The Jordan–Wigner solution of a cluster–Ising model in a field on an open chain of four sites

Each site has a spin ½ with Pauli matrices X, Y, Z, and a string is a product of these. Enclose the lowest eigenvalue E₀ of
  (a) H = −X₁Z₂X₃ − X₂Z₃X₄ − 2X₁X₂ − 2X₂X₃ − 2X₃X₄ − 2Z₁ − 2Z₂ − 2Z₃ − 2Z₄
  (b) H = X₁Z₂X₃ + X₂Z₃X₄ − 3X₁X₂ + X₂X₃ − 3X₃X₄ − 3Z₁ − Z₂ − Z₃ − 3Z₄
  (c) H = 2X₁Z₂X₃ + 2X₂Z₃X₄ − X₁X₂ + X₂X₃ − X₃X₄ − Z₁ − 2Z₂ − 2Z₃ − Z₄

Bounds, including intermediate ones, are rounded outwards (lower ones down, upper ones up). Percentages come from the rounded numbers as printed.

(a) Let aⱼ = Z₁⋯Zⱼ₋₁Xⱼ and bⱼ = Z₁⋯Zⱼ₋₁Yⱼ, which all anticommute and square to 1. Then X₁Z₂X₃ = ia₃b₁, X₂Z₃X₄ = ia₄b₂, X₁X₂ = ia₂b₁, X₂X₃ = ia₃b₂, X₃X₄ = ia₄b₃, Z₁ = −ia₁b₁, Z₂ = −ia₂b₂, Z₃ = −ia₃b₃, Z₄ = −ia₄b₄. So H = Σ Mⱼₖ iaⱼbₖ. Rotating the a's and the b's separately makes M diagonal, so the levels are Σ ±ε over its singular values ε.

Here M = [[2, 0, 0, 0], [−2, 2, 0, 0], [−1, −2, 2, 0], [0, −1, −2, 2]] and MMᵀ = [[4, −4, −2, 0], [−4, 8, −2, −2], [−2, −2, 9, −2], [0, −2, −2, 9]], with characteristic polynomial x⁴ − 30x³ + 297x² − 992x + 256. Its roots x = ε² give
  0.53 < ε < 0.54, where it goes from about 0.12 to −8.7
  2.68 < ε < 2.69, where it goes from about −2.0 to 4.0
  3.27 < ε < 3.28, where it goes from about 2.1 to −0.47
  3.43 < ε < 3.44, where it goes from about −0.44 to 3.5
The lowest level is at least −0.54 − 2.69 − 3.28 − 3.44 = −9.95 and at most −9.910.

So −9.950 ≤ E₀ ≤ −9.910, and the gap 2ε to the next level is at least 1.06. The term-by-term bound, −16, is 61% deeper than this lower bound.

(b) Here M = [[3, 0, 0, 0], [−3, 1, 0, 0], [1, 1, 1, 0], [0, 1, −3, 3]] and MMᵀ = [[9, −9, 3, 0], [−9, 10, −2, 1], [3, −2, 3, −2], [0, 1, −2, 19]], with characteristic polynomial x⁴ − 41x³ + 466x² − 936x + 81. Its roots x = ε² give
  0.3 < ε < 0.31, where it goes from about 0.50 to −4.7
  1.55 < ε < 1.56, where it goes from about −13 to 7.1
  4.25 < ε < 4.26, where it goes from about 39 to −16
  4.51 < ε < 4.52, where it goes from about −19 to 56
The lowest level is at least −0.31 − 1.56 − 4.26 − 4.52 = −10.65 and at most −10.610.

So −10.650 ≤ E₀ ≤ −10.610, and the gap 2ε to the next level is at least 0.6. The term-by-term bound, −17, is 60% deeper than this lower bound.

(c) Here M = [[1, 0, 0, 0], [−1, 2, 0, 0], [2, 1, 2, 0], [0, 2, −1, 1]] and MMᵀ = [[1, −1, 2, 0], [−1, 5, 0, 4], [2, 0, 9, 0], [0, 4, 0, 6]], with characteristic polynomial x⁴ − 21x³ + 128x² − 180x + 16. Its roots x = ε² give
  0.3 < ε < 0.31, where it goes from about 0.82 to −0.13
  1.36 < ε < 1.37, where it goes from about −0.21 to 2.6
  3.06 < ε < 3.07, where it goes from about 0.045 to −1.1
  3.11 < ε < 3.12, where it goes from about −0.35 to 1.3
The lowest level is at least −0.31 − 1.37 − 3.07 − 3.12 = −7.87 and at most −7.830.

So −7.870 ≤ E₀ ≤ −7.830, and the gap 2ε to the next level is at least 0.6. The term-by-term bound, −13, is 65% deeper than this lower bound.